Free energy of a lattice gas with plaquette interactions

Each site of the infinite square lattice is empty (0) or occupied (1). Every 2×2 block has Boltzmann weight 2 with no particle or just a diagonal pair; 1 with one particle or just an adjacent pair; and is otherwise forbidden. Bound κ = lim Z^(1/N), where Z sums these weights on a rectangle of N sites with free boundaries. The free energy per site is −kT ln κ.

Bounds are rounded outwards (lower ones down, upper ones up), and the gaps between them come from the printed numbers.

Let λₙ and μₙ be the growth factors of Z per row on an open strip and on a cylinder, with rows of n sites. Building Z column by column instead uses a matrix S that is symmetric, because the weights are mirror symmetric. Rayleigh's principle for S, with half of a strip as trial vector, gives κ^(n−m) ≥ λₙ/λₘ for odd m < n, and tr Sⁿ gives κⁿ ≤ μₙ for even n (Calkin–Wilf).

Each growth factor is the top eigenvalue of a transfer matrix T. Rows equivalent under spatial symmetry form one class. Entry (i, j) sums the weights of all rows of class j that can follow one of class i. Rows that are forbidden, or that nothing can follow, are left out.

Strip of 1, on 0, 1: T = [1 1; 1 1], so λ₁ = 2.
Strip of 2, on 00, 01, 11: T = [2 2 1; 1 3 0; 1 0 0] has the characteristic factor x³ − 5x² + 3x + 3, so λ₂ ≈ 4.0861.
Cylinder of 2, joined both ways round, on 00, 01, 11: T = [4 2 1; 1 5 0; 1 0 0] has the characteristic factor x³ − 9x² + 17x + 5, so μ₂ ≈ 6.0571.
Strip of 3, on 000, 001, 010, 011, 101, 111: T = [4 4 1 2 1 1; 2 3 2 2 1 0; 1 4 1 0 4 0; 1 2 0 0 0 0; 1 2 4 0 1 0; 1 0 0 0 0 0] maps (47, 37, 39, 13, 33, 5) to (439, 342, 366, 121, 310, 47), so 342/37 ≤ λ₃ ≤ 47/5. Numerically, λ₃ ≈ 9.3219.
Cylinder of 3, on 000, 001, 011, 111: T = [8 6 3 1; 2 6 4 0; 1 4 0 0; 1 0 0 0] has the characteristic factor x³ − 16x² + 48x + 8, so μ₃ ≈ 11.915.
Strip of 4, on 0000, 0001, 0010, 0011, 0101, 0110, 0111, 1001, 1011, 1111: T = [8 8 4 4 2 1 2 2 2 1; 4 6 5 1 3 2 2 2 1 0; 2 5 4 2 5 0 0 2 4 0; 2 1 2 2 0 0 0 0 0 0; 1 3 5 0 9 0 0 2 0 0; 1 4 0 0 0 0 0 4 0 0; 1 2 0 0 0 0 0 0 0 0; 2 4 4 0 4 4 0 2 0 0; 1 1 4 0 0 0 0 0 0 0; 1 0 0 0 0 0 0 0 0 0] maps (234, 181, 157, 50, 151, 72, 28, 141, 49, 11) to (4969, 3841, 3334, 1063, 3203, 1522, 596, 2994, 1043, 234), so 1522/72 ≤ λ₄ ≤ 1043/49. Numerically, λ₄ ≈ 21.227.
Cylinder of 4, on 0000, 0001, 0011, 0101, 0111, 1111: T = [16 16 8 2 4 1; 4 13 4 5 4 0; 2 4 4 0 0 0; 1 10 0 17 0 0; 1 4 0 0 0 0; 1 0 0 0 0 0] maps (279, 153, 49, 166, 32, 10) to (7774, 4259, 1366, 4631, 891, 279), so 4259/153 ≤ μ₄ ≤ 279/10. Numerically, μ₄ ≈ 27.861.
Cylinder of 6, on 000000, 000001, 000011, 000101, 000111, 001001, 001011, 001111, 010101, 010111, 011011, 011111, 111111: T = [64 96 48 24 24 12 24 12 2 6 3 6 1; 16 60 20 33 9 12 28 4 5 9 4 4 0; 8 20 9 4 4 8 8 4 0 0 0 0 0; 4 33 4 42 4 12 20 0 17 16 0 0 0; 4 9 4 4 4 0 0 0 0 0 0 0 0; 4 24 16 24 0 12 32 0 8 0 16 0 0; 2 14 4 10 0 8 16 0 0 0 0 0 0; 2 4 4 0 0 0 0 0 0 0 0 0 0; 1 15 0 51 0 12 0 0 65 0 0 0 0; 1 9 0 16 0 0 0 0 0 0 0 0 0; 1 8 0 0 0 16 0 0 0 0 0 0 0; 1 4 0 0 0 0 0 0 0 0 0 0 0; 1 0 0 0 0 0 0 0 0 0 0 0 0], so μ₆ ≈ 141.55.

Each eigenvalue lies between a Rayleigh quotient and the largest ratio (Tv)ᵢ/vᵢ of a positive vector (Collatz–Wielandt), and what follows uses those enclosures unrounded, or the exact values. The table skips some odd n, takes the best m, and gives the least gap so far in ln κ over the estimated entropy, Δ ≈ 0.432 per site.
n | m | κ ≥ | κ ≤ | gap/Δ | time
2 | 1 | 2.0430 | 2.4612 | 43% | <0.01 s
3 | 1 | 2.1589 | – | 30% | <0.01 s
4 | 3 | 2.2771 | 2.2975 | 2.1% | <0.01 s
5 | 3 | 2.2783 | – | 1.9% | <0.01 s
6 | 5 | 2.2801 | 2.2829 | 0.28% | <0.01 s
8 | 7 | 2.28048 | 2.28097 | 0.050% | <0.01 s
10 | 9 | 2.280553 | 2.280647 | 0.0095% | 0.01 s
12 | 11 | 2.280568 | 2.280589 | 0.0021% | 0.04 s
14 | 13 | 2.2805724 | 2.2805769 | 0.00046% | 0.2 s
16 | 15 | 2.28057338 | 2.28057438 | 0.00010% | 0.5 s

Parity matters here: λ₃/λ₂ = 2.28136 exceeds κ and μ₅^(1/5) = 2.28043 is below κ. The trial vector may also weight the states 0, 1 along each side of the strip: (2, 1) lifts √(λ₃/λ₁) from 2.1589 to 2.2730, and (3, 2) lifts √(λ₅/λ₃) from 2.27839 to 2.28023.

Altogether 0.82442689 ≤ ln κ ≤ 0.82442734. With all weights raised to the powers 1 ∓ 0.002, μ₁₆ gives κ ≤ 2.27878580 and κ ≤ 2.28236676. As ln κ is convex in that power, chords to κ ≥ 2.28057338 bound its slope, the mean log weight per site: 0.39206 ≤ ⟨ln w⟩ ≤ 0.39304. So the entropy has 0.43138 ≤ ln κ − ⟨ln w⟩ ≤ 0.43237.